The ground-state spin of Cr₈ as a doubly bridged double cubane

All 8 sites are Cr³⁺ (s = 3/2). H = Σ J Sᵢ·Sⱼ over 14 bonds (model values, cm⁻¹):
J = 16 on 1–2, 1–3, 1–4, 2–3, 2–4, 3–4, 5–6, 5–7, 5–8, 6–7, 6–8, 7–8
J = 12 on 3–6, 4–5
Without diagonalizing, which total spin from 0 to 12 has the least energy E(S)? M is the total Sᶻ.

Bounds are rounded outwards (lower ones down, upper ones up). Differences and the percentage come from the printed bounds.

Lieb–Mattis fails on the loop 1–2–3–1, with its 3 antiferromagnetic bonds. A best collinear state turns 2, 3, 5, 7 down and frustrates 1–4, 2–3, 5–7, 6–8, for an energy −486 + 2×144 = −198 and |M| = 0.

S(A) sums the spins on the sites A, and a ⊗ b → c gives the sizes of two spins and of their sum. In a coupled state Sᵢ acts as gᵢS(A) (projection theorem), with g = 1 at first. Joining A to B adds the energy K times the product S(A)·S(B), where K = Σ J gᵢgⱼ over the bonds between them:
  Align S(3,5) to 3: g = 1/2.
  Align S(4,6) to 3: g = 1/2.
  S₇ with S₈, 3/2 ⊗ 3/2 → 0: product (0 − 3.75 − 3.75)/2 = −3.75, K = 16, energy −60.
  S₁ with S₂, 3/2 ⊗ 3/2 → 0: product (0 − 3.75 − 3.75)/2 = −3.75, K = 16, energy −60.
  S(3,5) with S(4,6), 3 ⊗ 3 → 0: product (0 − 12 − 12)/2 = −12, K = 2×16×(1/2)×(1/2) + 2×12×(1/2)×(1/2) = 14, energy −168.
So min E ≤ −2×60 − 168 = −288, with S = 0. A matrix-product state certifies E(0) ≤ −288.6. Any sector with a lower bound above that is out.

Split H − 32M into solvable pieces, whose minima add up to a lower bound. M′ is a piece's own M:
  12 S₃·S₆ is least at 3/2 ⊗ 3/2 → 0: 12×(−3.75) = −45; likewise S₄·S₅
  8 S(1,2,3,4)² − 32M′ is least at spin 1: 8×2 − 32×1 = −16; likewise S(5,6,7,8)²
The pieces' fields total 32 on every site. Subtract the squares' s(s+1) terms, 240. The sum is −2×45 − 2×16 − 240 = −362, so at M = S, E(S) ≥ −362 + 32S. That reaches −288.6 at S ≈ 2.29, and excludes S ≥ 3.

A moment bound minimizes ⟨H⟩ requiring only ⟨O†O⟩ ≥ 0 for spin polynomials O of a given degree (at degree 3, scalars and vectors on connected sites), and that S² acts as S(S+1) in the moments used. Optimality adds two facts about a sector's lowest state: ⟨[H, Sᵢ·Sⱼ×Sₖ]⟩ = 0, and ⟨[O, [H, O]]⟩ ≥ 0 for O = Σ c Sᵢ·Sⱼ. Certified bounds on E(S) (costs are for S = 0), with a dash where one wasn't run:
S | multiplets | degree 1 (7 moments, <0.1 s) ≥ | degree 2 (67, <0.1 s) ≥ | + optimality (67, 0.1 s) ≥ | + degree 3 (278, 0.5 s) ≥ | trial ≤
0 | 364 | −330.01 | −288.67 | −288.67 | −288.61 | −288.60
1 | 1000 | −322.01 | −280.41 | −280.30 | −279.33 | −277.36
2 | 1400 | −306.01 | −263.83 | – | – | –
The spins not listed are already excluded.

Degree 1 removes none; degree 2 removes S = 1 and 2. E(0) is enclosed to 0.01 cm⁻¹ (0.0035% of 288.6). So the ground state has S = 0, as the collinear state suggests. The lowest level of another spin lies between −279.33 + 288.6 = 9.27 and −277.36 + 288.61 = 11.25 cm⁻¹ higher.

Uncertified, symmetrized ⟨Sᵢ·Sⱼ⟩ at S = 0 in the last relaxation (trial state in brackets), for one bond of each symmetry class: −3.75 (−3.75) on 1–2, 0.00 (0.00) on 1–3, −3.14 (−3.14) on 3–4, −2.84 (−2.84) on 3–6.